Testing a 2-RDM bound against second-order perturbation theory: one B=C bond and one empty orbital of the molecule B=COC

The molecule C₂H₅BO (SMILES B=COC, with its heavy atoms numbered from the left). Its heavy atoms lie in the xy plane. Bond lengths in Å: B–C2 1.39. We keep 4 electrons in 5 localized RHF/6-31G* orbitals, and freeze the other 26. Filled in the mean field: 1 = σ(B–C2), 2 = πz(B–C2). Empty: 3 = p(B), 4 = πz*(B–C2), 5 = σ*(B–C2).

H = Σ h_pq E_pq + ½ Σ (pq|rs)(E_pq E_rs − δ_qr E_ps), where E_pq = a_p†a_q + b_p†b_q, and a and b annihilate up and down electrons. Our bounds are for this finite model, defined by these rounded integrals, with h_pq = h_qp, (pq|rs) = (qp|rs) = (rs|pq) and all others zero. All energies are in millihartree.
h11 = −2408, h22 = −1678, h33 = −1382, h44 = −1371, h55 = −1148, h13 = 8, h15 = 120, h24 = 121, h35 = −23
(11|11) = 706, (11|22) = 490, (11|33) = 434, (11|44) = 470, (11|55) = 631, (22|22) = 431, (22|33) = 363, (22|44) = 425, (22|55) = 469, (33|33) = 494, (33|44) = 375, (33|55) = 432, (44|44) = 444, (44|55) = 472, (55|55) = 612
(12|12) = 71, (13|13) = 32, (14|14) = 24, (15|15) = 126, (23|23) = 12, (24|24) = 118, (25|25) = 29, (34|34) = 14, (35|35) = 37, (45|45) = 39
(11|13) = −2, (11|15) = −57, (11|24) = −45, (11|35) = −1, (22|13) = −4, (22|15) = −30, (22|24) = −38, (22|35) = −4, (33|13) = −3, (33|15) = 62, (33|24) = 65, (33|35) = −5, (44|13) = −2, (44|15) = −32, (44|24) = −35, (44|35) = −3, (55|13) = −1, (55|15) = −56, (55|24) = −42, (55|35) = −1
(12|14) = −8, (12|23) = −1, (12|25) = 4, (12|34) = −2, (12|45) = 48, (13|15) = 2, (13|24) = 1, (13|35) = 33, (14|23) = −1, (14|25) = 25, (14|34) = 1, (14|45) = −4, (15|24) = 92, (15|35) = 2, (23|25) = −1, (23|34) = 12, (25|45) = 2, (34|45) = −1

To see why a bound on the energy E of the lowest singlet is loose, we weaken the correlation. Let F = Σ ε_p n_p, where ε is the diagonal of the Fock matrix, and replace H by F + λ(H − F). Does the bound get the energy right to second order in λ, and which conditions make it do so? The variational 2-RDM (two-electron reduced density matrix) lower bound, or bootstrap, is a semidefinite program. Its unknowns are the one- and two-body moments (expectation values), and it minimizes ⟨H⟩ under conditions that the true state meets. The moments that it finds, the minimizer, need not be those of any state. They can be taken real, and averaged over spin rotations and the changes of orbitals' signs that leave H unchanged. We start with the sum rules ⟨N⟩ = 4, ⟨E_pq N⟩ = 4⟨E_pq⟩ and ⟨S²⟩ = 0, and with ⟨O†O⟩ ≥ 0 for every O that removes two electrons (the P condition), adds two (Q) or moves one (G). At each step we try further conditions, shortlist them by their results, and from that list keep the cheapest that gains at least two thirds as much as the best, as λ → 0 when we aim at weak coupling and otherwise at λ = 1. But if we aim at weak coupling and some get the second order right, we keep the cheapest of those.

For orbital 1, say, n1 = E11, m1 = 2 − n1, S1 is its spin, and z1, s1 and d1 project on zero, single and double occupation. A configuration lists the number of electrons in each orbital. The upper bound comes from a trial state, here the lowest singlet eigenvector, at −5257.581. Its main configurations, with their weights rounded down, are 22000 96.3%, 20020 2.5%, 11011 0.69%, 02002 0.22%, 02200 0.04%, 20002 0.02%. Numbers are computed in floating point unless they are called proved. Proved bounds are rounded outwards. Unproved energies and gains can be off by 1 in their last digit, as we round them so that they add up. Working uses the printed numbers, an expectation value given without working uses the unrounded moments, and a 0 may be a small number rounded.

The ε_p = h_pp + Σ_i [2(pp|ii) − (pi|pi)], summed over filled i, are −793, −338, 168, 277 and 897. The mean-field determinant has ⟨H⟩ = −5217.
Second-order perturbation theory lowers the energy by λ² times the sum over excitations of a squared matrix element divided by the rise in F. That is 4(25² − 25·92 + 92²)/2305 ≈ 11.78 for 12→45, 118²/1230 ≈ 11.32 for 22→44, 126²/3380 ≈ 4.70 for 11→55, 32²/1922 ≈ 0.53 for 11→33, 29²/2470 ≈ 0.34 for 22→55, 24²/2140 ≈ 0.27 for 11→44, 12²/1012 ≈ 0.14 for 22→33 and 0.02 for the rest, which add up to 29.10.

At λ = 1, ½ and ¼, the lowest singlet's energy less the determinant's, divided by λ², is −40.581, −33.708 and −31.211. The gaps that P, Q and G leave, divided by λ², are 1.301, 0.438 and 0.289. Their limit as λ → 0 comes from another semidefinite program, for the first- and second-order changes in the moments, and is 0.243. It isn't zero, so P, Q and G get even the second-order energy wrong.

Step 1. We aim at weak coupling, and look at λ = ¼, with the lowest eigenvector there as the trial state. We show a few of the moments, rounded, in units of 10⁻⁶. We mostly pick ones that differ a lot from the trial state's, or that a test below depends on.
moment | meaning | trial state | minimizer
z2 | πz(B–C2) empty | 730 | 778
m1m2 | holes in σ(B–C2) times holes in πz(B–C2) | 349 | 509
n3n5 | electrons in p(B) times electrons in σ*(B–C2) | 0 | 96
S2·S5 | spin correlation of πz(B–C2) and σ*(B–C2) | 70 | 100
E31² | a pair from σ(B–C2) to p(B) | −8710 | −11341
E53² | a pair from p(B) to σ*(B–C2) | 105 | 131
E41E52 | electrons from σ(B–C2) to πz*(B–C2) and from πz(B–C2) to σ*(B–C2) | 8318 | 7297
Against the trial state, the minimizer changes the terms of H that move no electrons by +0.020. Among the others, it saves most on moving two electrons from σ(B–C2) and πz(B–C2) to πz*(B–C2) and σ*(B–C2) (−0.041), then a pair from σ(B–C2) to p(B) (−0.021), then a pair from πz(B–C2) to σ*(B–C2) (−0.016).
With K = n3 + n4 + n5 electrons excited, ⟨K(K − 1)⟩/⟨K⟩ would be 1 for double excitations alone. It is 1.00 in the trial state and 1.18 in the minimizer, whose excitations come in larger bunches.

To leading order, a double excitation's probability is the square of its amplitude, the moment that moves two electrons from given filled to given empty spin orbitals. So the sum of those squares, divided by half the number of excited electrons, should be at most 1 to that order. It is 0.999 in the trial state and 0.996 in the minimizer.

To find the numbered tests, we scan thousands of simple inequalities at the minimizer, and pick a few that it breaks, favouring short ones with a large estimated gain.

(1) An orbital that is empty or doubly occupied acts as a spin ½ (Anderson's pseudospin), which adding a pair flips. W = ¼[(n3 − 1)(n5 − 1) + (E35² + E53²)] is a product of the pseudospins of p(B) and σ*(B–C2). It is ¼ or −¾ if neither is singly occupied, and otherwise 0. So W ≤ ¼(1 − s5).
⟨¼(1 − s5) − W⟩ = ⟨¼ n3 + ½ d5 − ¼ n3n5 − ½ E53²⟩ = ¼(83) + ½(129) − ¼(96) − ½(131) = −4.25, which is impossible. The trial state gives 15.2.

(2) W = 3 S2·S4 − 5 S2·S5 vanishes unless πz(B–C2) has an unpaired electron. If only orbital 4 has one too, W ≥ −9/4, and if only 5 has, W ≥ −5/4. If both have, W is −½ in the quartet and −3 or 4 in the doublets. So W ≥ −3 s2.
⟨3 s2 + 3 S2·S4 − 5 S2·S5⟩ = 3(284) + 3(−211) − 5(100) = −281, which is impossible. The trial state gives 3.8.

Erdahl's T1 condition is ⟨O†O + OO†⟩ ≥ 0 for any sum O of products of three annihilators. The three-body terms cancel. T2 is like T1, but for products of a creator followed by two annihilators. T2′ extends T2 by letting each of its two squares add its own single annihilators, on any of the same orbitals, to O. Braces limit O to some orbitals. Three sets in braces give the orbitals for each of O's three factors. Doublet or quartet limits O to that spin.
A condition's cost is its number of Lagrange multipliers: one for an equation or inequality, and r(r + 1)/2 for each spin block with r rows, which makes 1000 for P, Q and G.
Several candidates are chosen in advance, with each factor on all the filled or all the empty orbitals. They include two blocks of T2′ that we already expect, together, to get the second order right. To search for good orbitals for another condition, we estimate the gains of many choices at the λ that we look at, solve with up to three of the most promising, and list the best at that λ. Other candidates may just take the orbitals of a numbered test. In all we solve with 18 conditions, and list 13.
condition | cost | gap/λ² at 1 | at ½ | at ¼ | as λ → 0
(2) alone | 1 | 1.301 | 0.436 | 0.275 | 0.218
(1) for every choice of orbitals | 20 | 1.300 | 0.437 | 0.288 | 0.239
doublet T1 on {1,2}{1,2}{2,4,5} | 55 | 1.229 | 0.398 | 0.251 | 0.201
T1 on {1,2}{1,2}{3,4,5} | 84 | 1.220 | 0.397 | 0.249 | 0.200
T2 on {3,4,5}†{1,2}{1,2} | 84 | 1.301 | 0.438 | 0.289 | 0.243
T2 on {1,5}†{1,5}{2,4} | 172 | 0.719 | 0.144 | 0.060 | 0.038
T1 on {1,2}{3,4,5}{3,4,5} | 192 | 1.173 | 0.397 | 0.254 | 0.192
T1 on {1,2,4,5} | 220 | 1.040 | 0.355 | 0.222 | 0.173
T2′ on {3,4,5}†{1,2}{1,2} | 259 | 0.882 | 0.299 | 0.171 | 0.131
T2′ on {1,2}†{3,4,5}{3,4,5} | 427 | 1.051 | 0.318 | 0.183 | 0.133
T2′ on {1,2,5}†{1,4}{1,5} | 480 | 1.015 | 0.304 | 0.169 | 0.126
T2′ on {1,2}†{3,4,5}{3,4,5} plus T2′ on {3,4,5}†{1,2}{1,2} | 686 | 0.677 | 0.159 | 0.052 | 0.000
doublet T1 | 820 | 0.349 | 0.074 | 0.025 | 0.011
The cheapest that gets the second order right, to these digits, is T2′ on {1,2}†{3,4,5}{3,4,5} plus T2′ on {3,4,5}†{1,2}{1,2}. We keep T2′ on {1,2}†{3,4,5}{3,4,5} plus T2′ on {3,4,5}†{1,2}{1,2}.

Step 2. We aim at full strength, and look at λ = 1. The unit is now 10⁻⁴.
moment | meaning | trial state | minimizer
m1m2 | holes in σ(B–C2) times holes in πz(B–C2) | 78 | 117
m1n5 | holes in σ(B–C2) times electrons in σ*(B–C2) | 166 | 197
m2n4 | holes in πz(B–C2) times electrons in πz*(B–C2) | 1105 | 1153
S2·S4 | spin correlation of πz(B–C2) and πz*(B–C2) | −37 | −29
E42² | a pair from πz(B–C2) to πz*(B–C2) | −3161 | −3204
Against the trial state, the minimizer changes the terms of H that move no electrons by +1.26. Among the others, it saves most on moving a pair from πz(B–C2) to πz*(B–C2) (−0.50), then a pair from σ(B–C2) to σ*(B–C2) (−0.45), then a pair from σ(B–C2) to p(B) (−0.37).

(3) An odd number of electrons in πz(B–C2) and p(B) leaves a net spin. With Y = m2 − n3 − 2 n4 + 1 and T = S2 + S3, Y + 2Tz is odd, so its square is at least 1, and averaging over rotations gives 3Y² + 4T² ≥ 3.
⟨Y²⟩ = ⟨1 + 3 m2 − n3 + 2 z2 + 2 d3 + 8 d4 − 2 m2n3 − 4 m2n4 + 4 n3n4⟩ = 10000 + 3(616) − 24 + 2(281) + 2(11) + 8(269) − 2(30) − 4(1153) + 4(5) = 9908
⟨T²⟩ = ⟨¾ s2 + ¾ s3 + 2 S2·S3⟩ = ¾(55) + ¾(1) + 2(0) = 42
⟨3Y² + 4T² − 3⟩ = 3(9908) + 4(42) − 30000 = −108, which is impossible. The trial state gives 89.

(4) This tests the amplitude for moving two electrons from πz(B–C2) and πz*(B–C2) to σ(B–C2) and σ*(B–C2) with the T2′ operators u = E41a5, v = n5a2 and w = m1a2, writing (u,v) for ⟨u†v + vu†⟩.
(u,u) = ⟨n5 + ½ m1n4 − ½ m1n5 − ½ n4n5 − 2 S1·S4⟩ = 127 + ½(99) − ½(197) − ½(105) − 2(14) = −2.5, which is already impossible
(v,v) = ⟨n5 + 2 d5⟩ = 127 + 2(31) = 189
(w,w) = ⟨m1 + 2 z1⟩ = 140 + 2(38) = 216
(u,v) = ⟨−½ E52E14⟩ = −½(−19) = 9.5
(u,w) = ⟨½ E52E14⟩ = ½(−19) = −9.5
(v,w) = ⟨m1n5⟩ = 197
For O = u − v + w, (O,O) = −2.5 + 189 + 216 − 2(9.5) + 2(−9.5) − 2(197) = −29.5, which is impossible. The trial state gives 37.

We can ask that a few orbitals have a positive reduced density matrix, with only the electron numbers and spins that the other orbitals can complete. Its higher moments are new unknowns, shared with any other condition on those orbitals.
We solve with 9 conditions, and list 7.
condition | cost | gap/λ² at 1 | at ½ | at ¼ | as λ → 0
T1 on {1,2}{1,2}{3,4,5} | 84 | 0.611 | 0.135 | 0.046 | 0.000
density matrix of {2,3,4} | 91 | 0.640 | 0.150 | 0.047 | 0.000
(4) for every choice of orbitals | 120 | 0.650 | 0.146 | 0.049 | 0.000
T2 on {1,2}†{1,2}{3,4,5} | 378 | 0.553 | 0.104 | 0.032 | 0.000
density matrix of {1,2,4,5} | 475 | 0.056 | 0.014 | 0.005 | 0.000
T2′ on {1,4,5}†{1,2}{4,5} | 606 | 0.508 | 0.097 | 0.026 | 0.000
T2 on {1,4,5}†{4,5}{1,2,5} | 681 | 0.385 | 0.072 | 0.019 | 0.000
We keep the density matrix of {1,2,4,5}.

At λ = 1 the gap is now 0.056, and the error in the second-order energy has gone from 0.243 to 0.000. Leaving out each addition in turn would lose 0.002 and 0.621 at λ = 1. For comparison, P, Q and G would leave 0.349 with all of T1 at a cost of 875, or 0.005 with all of T2′ at a cost of 10455.

For the conditions that we kept, the Lagrange multipliers write H as a constant plus terms with nonnegative expectation values (a sum-of-squares certificate, too long to print). Rounding them and the trial state, checking in exact arithmetic and rounding the result outwards proves −5257.638 ≤ E ≤ −5257.581.
Evaluating the certificate in the trial state shows where the remaining gap is, rounded so as to add up: 0.012 in P, 0.007 in Q, 0.015 in G, 0.001 in T2′ on {1,2}†{3,4,5}{3,4,5} plus T2′ on {3,4,5}†{1,2}{1,2} and 0.021 in the density matrix of {1,2,4,5}.